Gap of an XYZ ferromagnet at its factorizing field on the square bilayer

Spins ½ sit on the square bilayer (each site has 4 in-plane bonds and 1 interlayer bond). H sums a term h over the bonds: P + (3/2)Q on in-plane bonds and P + Q on interlayer bonds, where P projects on 3|↑↑⟩ − 5|↓↓⟩ and Q on the singlet. Bound the least nonzero level Δ in the limit of large tori.

All bounds are rounded outwards (lower ones down, upper ones up). The percentage width comes from the printed bounds.

In Pauli matrices, h = 5/8 − (81/136)XX′ − (21/136)YY′ − (1/8)ZZ′ − (2/17)(Z + Z′) on in-plane bonds and h = 1/2 − (8/17)XX′ − (1/34)YY′ − (2/17)(Z + Z′) on interlayer bonds. The two uniform products of |↑⟩ ± (√15/5)|↓⟩ have zero energy, and overlap by 1/4 per site.

Upper bounds. Call one ground state's spin 0 and the orthogonal spin 1. Then h on in-plane bonds gives 01 the energy 81/68 and 11 the energy 2/17, with amplitude −21/68 for 01 ↔ 10 and −√15/17 for 01 ↔ 11; h on interlayer bonds gives 01 the energy 16/17 and 11 the energy 2/17, with amplitude −1/17 for 01 ↔ 10 and −√15/17 for 01 ↔ 11. Waves of a few flips become orthogonal to both ground states on large tori. One flip spread evenly over all sites costs 4 × 15/17 + 1 × 15/17 = 75/17. The normalized uniform waves of one flip, two on in-plane bonds and two on interlayer bonds have the matrix [[75/17,−2√30/17,−√30/17], [−2√30/17,311/34,0], [−√30/17,0,164/17]], whose lowest level gives Δ ≤ 4.31. Bloch waves of all configurations within 1, 2 moves of one flip (7, 39 per cell, 0.05 s) give 4.31, 4.30, and 97.4% of the best one's weight is on single flips. Allowing up to 4 moves gains nothing in the first 3 digits.

Lower bounds come from H² ≥ γH. In H², products of disjoint bonds are ≥ 0, and adjacent ones obey {h,h′} ≥ −c(h + h′), with c set by the worse parity sector of three spins:
in-plane then in-plane, on ↓↑↑, ↑↓↑, ↑↑↓, ↓↓↓: h + h′ = [[69,−51,0,−30], [−51,102,−51,0], [0,−51,69,−30], [−30,0,−30,100]]/68, {h,h′} = [[1836,−3519,3501,−3030], [−3519,5202,−3519,3060], [3501,−3519,1836,−3030], [−3030,3060,−3030,5000]]/4624, c = 0.3549 ≤ 0.355
in-plane then interlayer, on ↓↑↑, ↑↓↑, ↑↑↓, ↓↓↓: h + h′ = [[69,−51,0,−30], [−51,85,−34,0], [0,−34,52,−30], [−30,0,−30,100]]/68, {h,h′} = [[918,−1326,1317,−1515], [−1326,1734,−1173,1275], [1317,−1173,612,−1260], [−1515,1275,−1260,2500]]/2312, c = 0.2786 ≤ 0.279
Also h ≤ h² ≤ (3/2)h on in-plane bonds and h² = h on interlayer bonds. So the weakest bonds, the in-plane ones, are left with γ = 1 − 6 × 0.355 − 2 × 0.279 ≈ −1.7, which proves nothing.

Knabe's argument squares the star of bonds at each site, which counts each adjacent pair once and each h² twice. The star of 5 has gap ≥ 0.922. Then the weakest bonds, the in-plane ones, are left with γ = 0.922 + 0.922 − 3/2, and Δ ≥ 0.344.
The squares of bonds have gap ≥ 1.406 (a root of 578x³ − 5491x² + 15350x − 12336) or ≥ 1.37 (a root of 289x⁴ − 3179x³ + 12299x² − 19880x + 11308). Square each instead, correct the count of h², and pay c for the adjacent pairs left over. Then the weakest bonds, the in-plane ones, are left with γ = 2 × 1.406 + 1 × 1.37 − 3 − 2 × 0.355, and Δ ≥ 0.472.

A semidefinite program instead splits H² − γH, sharing out its nearby products and each P and Q among clusters so that every cluster's operator is ≥ 0:
clusters added | shapes so far | unknown weights | Δ ≥ | seconds
three connected sites | 3 | 8 | fails (≈ −1.3) | 0.02
a site with its neighbours and all their mutual bonds | 4 | 15 | 0.837 | 0.07
loops of 4 sites | 6 | 26 | 2.13 | 0.1
all connected sets of 4 | 16 | 95 | 2.16 | 0.2
all connected sets of 5 | 51 | 533 | 2.95 | 1
two loops with a common bond, up to 7 sites | 55 | 598 | 3.87 | 2
Without the products of disjoint bonds, the last row would give 0.844.

So 3.87 ≤ Δ ≤ 4.30, a width of 10% of the upper bound.